Entropy of a five-state model with exclusions up to second neighbours on the square lattice

Each site of the infinite square lattice is in one of the states a, b, c, d, e. Horizontal, vertical and diagonal neighbours may not form the pairs bc, bd, be, cc, dd or ee, in either order. All allowed configurations have weight 1. Bound κ = lim Z^(1/N), where Z sums these weights on a rectangle of N sites with free boundaries. The entropy per site is ln κ.

Bounds are rounded outwards (lower ones down, upper ones up). Gaps and percentages come from the printed numbers.

Let λₙ and μₙ be the growth factors of Z per row on an open strip and on a cylinder, with rows of n sites. Building Z column by column instead uses a matrix S that is symmetric, because the weights are mirror symmetric. Rayleigh's principle for S, with half of a strip as trial vector, gives κ^(n−m) ≥ λₙ/λₘ for odd m < n, and tr Sⁿ gives κⁿ ≤ μₙ for even n (Calkin–Wilf).

Each growth factor is the top eigenvalue of a transfer matrix T. Rows equivalent under spatial symmetry, exchanging d with e or exchanging c with d form one class, as do those joined by a slash, which continue alike. Entry (i, j) sums the weights of all rows of class j that can follow one of class i. Rows that are forbidden, or that nothing can follow, are left out.

Strip of 1, on a, b, c: T = [1 1 3; 1 1 0; 1 0 2] has the characteristic factor x³ − 4x² + x + 3, so λ₁ ≈ 3.4605.
Strip of 2, on aa, ab/bb, ac, cd: T = [1 3 6 6; 1 3 0 0; 1 0 4 2; 1 0 2 0] has the characteristic factor x³ − 8x² + 52, so λ₂ ≈ 6.9114. Closing it changes nothing, so μ₂ = λ₂.
Strip of 3, on aaa, aab, aac, aba/abb/bab/bbb, aca/cac, acd, bac, cad, cdc, cde: T = [1 2 6 5 6 12 6 6 6 6; 1 2 3 5 0 0 3 0 0 0; 1 1 5 0 4 6 2 4 2 2; 1 2 0 5 0 0 0 0 0 0; 1 0 4 0 4 4 0 2 2 0; 1 0 3 0 2 1 0 1 0 0; 1 1 2 0 0 0 2 0 0 0; 1 0 4 0 2 2 0 3 0 1; 1 0 2 0 2 0 0 0 0 0; 1 0 2 0 0 0 0 1 0 0] maps (59, 16, 35, 8, 26, 15, 10, 21, 11, 9) to (983, 266, 588, 131, 427, 252, 165, 353, 181, 150), so 131/8 ≤ λ₃ ≤ 353/21. Numerically, λ₃ ≈ 16.683.
Cylinder of 3, on aaa, aab/abb/bbb, aac, acd, cde: T = [1 7 9 18 6; 1 7 0 0 0; 1 0 6 6 0; 1 0 3 0 0; 1 0 0 0 0] maps (33, 8, 15, 7, 3) to (368, 89, 165, 78, 33), so 165/15 ≤ μ₃ ≤ 368/33. Numerically, μ₃ ≈ 11.078.
Cylinder of 4, on aaaa, aaab, aaac, aabb/abab/abbb/bbbb, aacd, abac, acac, acad, acdc, acde, cdcd, cdce: T = [1 4 12 11 24 12 6 12 24 24 6 12; 1 4 3 11 0 3 0 0 0 0 0 0; 1 1 9 0 12 2 4 6 10 6 2 2; 1 4 0 11 0 0 0 0 0 0 0 0; 1 0 6 0 5 0 2 2 2 2 0 0; 1 1 2 0 0 2 0 0 0 0 0 0; 1 0 8 0 8 0 4 4 8 0 2 0; 1 0 6 0 4 0 2 3 2 2 0 1; 1 0 5 0 2 0 2 1 1 0 0 0; 1 0 3 0 2 0 0 1 0 1 0 0; 1 0 4 0 0 0 2 0 0 0 0 0; 1 0 2 0 0 0 0 1 0 0 0 0] maps (102, 15, 51, 9, 25, 8, 39, 25, 18, 12, 13, 8) to (2997, 438, 1492, 261, 721, 235, 1136, 729, 528, 342, 384, 229), so 342/12 ≤ μ₄ ≤ 384/13. Numerically, μ₄ ≈ 29.154.

Each eigenvalue lies between a Rayleigh quotient and the largest ratio (Tv)ᵢ/vᵢ of a positive vector (Collatz–Wielandt), and what follows uses those enclosures unrounded, or the exact values. The table takes the best m, and gives the least gap so far in ln κ over the entropy, Δ ≈ 0.830 per site. The time at n = 5 includes finding μ₅.
n | m | κ ≥ | κ ≤ | gap/Δ | time
2 | 1 | 1.9972 | 2.6290 | 33% | <0.01 s
3 | 1 | 2.1956 | – | 22% | <0.01 s
4 | 3 | 2.2441 | 2.3237 | 4.2% | 0.01 s
5 | 3 | 2.2774 | – | 2.4% | 0.05 s
6 | 5 | 2.2866 | 2.2982 | 0.61% | 0.4 s
7 | 5 | 2.2916 | – | 0.35% | 0.4 s
8 | 7 | 2.2930 | 2.2949 | 0.10% | 11 s

Parity matters here: λ₃/λ₂ = 2.414 exceeds κ and μ₃^(1/3) = 2.229 is below κ. The trial vector may also weight the states a, b, c, d, e along each side of the strip: (6, 1, 3, 3, 3) lifts √(λ₃/λ₁) from 2.1956 to 2.2902, and (2, 0, 1, 1, 1) lifts √(λ₅/λ₃) from 2.2774 to 2.2936.

Altogether 2.2936 ≤ κ ≤ 2.2949, so 0.83012 ≤ ln κ ≤ 0.83069. Averaging each interaction independently, like Pauling, gives κ ≈ 5 × (16/25)² × 256/625 = 0.83886, whose logarithm lies 121% of Δ below the lower bound.